How much charge puts SH¹⁶⁺'s 2pπ level at −32?

An electron in ℝ³ has H = −½Δ − λ(16/r_A + 1/r_B) in atomic units, with A and B fixed 0.5 apart. 2pπ is the lowest level with axial angular momentum 1. We enclose the coupling λ at which its energy is −32.

Bounds are rounded outwards (lower ones down, upper ones up), and the denominator ⟨P·WP⟩ is rounded down. Gaps come from the printed bounds.

Put ξ = (r_A+r_B)/0.5, η = (r_B−r_A)/0.5 and ψ = (x+iy)e^(−2ξ)P(ξ,η), with AB along z. Times 2r_Ar_B, the equation becomes LP = λWP, with W = 8.5ξ + 7.5η ≥ 1 and
LP = −(ξ²−1)(P_ξξ − 4P_ξ) − 4ξ(P_ξ − 2P) − (1−η²)(P_ηη − 4P) + 4ηP_η.
L is symmetric for the weight [(ξ²−1)(1−η²)]e^(−4ξ), under which ξ and η are independent, with ⟨ξ⟩ = 31/20, ⟨ξ²⟩ = 51/20, ⟨η²⟩ = 1/5, ⟨η⁴⟩ = 3/35, ⟨η⁶⟩ = 1/21, ⟨η⁸⟩ = 1/33, ⟨η¹⁰⟩ = 3/143 and ⟨η¹²⟩ = 1/65.

λ is the lowest eigenvalue of this problem, and Temple's bound needs a floor ρ under the second. The values of 1/λ are the eigenvalues of the attraction relative to −½Δ + 32. For one charge Z they are (1/8)Z times 1/2 (once), 1/3, 1/4, …, from hydrogen's levels at m = 1. By Weyl's inequality, the sum's second is at most A's second plus B's first. So 1/λ₂ ≤ (2)(1/3) + (1/8)(1/2), and ρ = 48/35 will do. Adding the two top ones already gives λ ≥ 16/17.

L acts as
L(1) = 4 + 8ξ − 4η²,
L(η) = 8η + 8ξη − 4η³,
L(η²) = −2 + 14η² + 8ξη² − 4η⁴,
L(η³) = −6η + 22η³ + 8ξη³ − 4η⁵,
L(η⁴) = −12η² + 32η⁴ + 8ξη⁴ − 4η⁶,
so P = 5 + 9η + 9η² + 6η³ + 2η⁴ has LP = 2 + 40ξ + 36η + 72ξη + 82η² + 72ξη² + 96η³ + 48ξη³ + 28η⁴ + 16ξη⁴ − 24η⁵ − 8η⁶ and WP = 42.5ξ + 37.5η + 76.5ξη + 67.5η² + 76.5ξη² + 67.5η³ + 51ξη³ + 45η⁴ + 17ξη⁴ + 15η⁵.
Then ⟨P·LP⟩/⟨P·WP⟩ ≈ 1358.669/1397.346, the mean, is between 0.97232 and 0.97233, so λ ≤ 0.97233. The residual f = LP − 0.97WP is
2 − 1.225ξ − 0.375η − 2.205ξη + 16.525η² − 2.205ξη² + 30.525η³ − 1.47ξη³ − 15.65η⁴ − 0.49ξη⁴ − 38.55η⁵ − 8η⁶.
Averaged over η, f² is about 18.43 − 16.60ξ + 4.842ξ², and its exact coefficients give ⟨f²⟩ ≤ 5.05. The variance is at most ⟨f²/W⟩/⟨P·WP⟩, and W ≥ 1 puts that under 5.05/(1×1397.346) ≤ 0.00362. Temple's bound, mean − variance/(ρ − mean), is λ ≥ 0.97232 − 0.00362/(48/35 − 0.97233) ≥ 0.9632.

Goerisch's device recovers what W ≥ 1 wastes: for any polynomial w, ⟨f²/W⟩ ≤ 2⟨fw⟩ − ⟨Ww²⟩ + ⟨(f−Ww)²⟩/1. From 5.05 at w = 0, the best w of degrees (0,1) in ξ and η gives 4.29 (λ ≥ 0.96462), (1,2) gives 3.35 (λ ≥ 0.96631), (1,4) gives 0.751 (λ ≥ 0.97097), (2,6) gives 0.353 (λ ≥ 0.97168) and (4,8) gives 0.341 (λ ≥ 0.97170).

At w = 0, dropping any term but the 5 from 5 + 9η + 9η² + 6η³ + 2η⁴ leaves only λ ≤ 1.10 without 9η, only λ ≤ 1.03 without 9η², [0.430, 0.987] without 6η³ and [0.913, 0.974] without 2η⁴.

Lehmann's method maximizes Temple's bound over all P of given degrees in ξ and η, still with ρ = 48/35. The small w has the same degrees as P, and the large w, which the gap refers to, one more in ξ and two more in η. Each row raises whichever degree turns out to help more.
degrees | λ ≥ (small w) | λ ≥ (large w) | λ ≤ | gap/λ | time
(0,0) | none | 0.434 | 1.185 | 77% | 3 ms
(0,1) | 0.522 | 0.931 | 1.018 | 9.0% | 5 ms
(0,2) | 0.912 | 0.963 | 0.979 | 1.6% | 10 ms
(0,3) | 0.9610 | 0.9702 | 0.9727 | 0.26% | 10 ms
(0,4) | 0.96961 | 0.97172 | 0.97211 | 0.040% | 20 ms
(0,5) | 0.97062 | 0.97190 | 0.97209 | 0.020% | 20 ms
(1,5) | 0.971920 | 0.972005 | 0.972026 | 0.0022% | 60 ms
(1,6) | 0.971954 | 0.972014 | 0.972026 | 0.0012% | 80 ms
(2,6) | 0.9720165 | 0.9720224 | 0.9720238 | 0.00014% | 0.2 s

By scaling, charges 16 and 1 at the distance 0.5λ have the energy (−32)/λ². By the virial theorem, distance times energy falls as they part, so SH¹⁶⁺ at 0.5 has 2pπ below (−32)/0.972024 ≤ −32.92.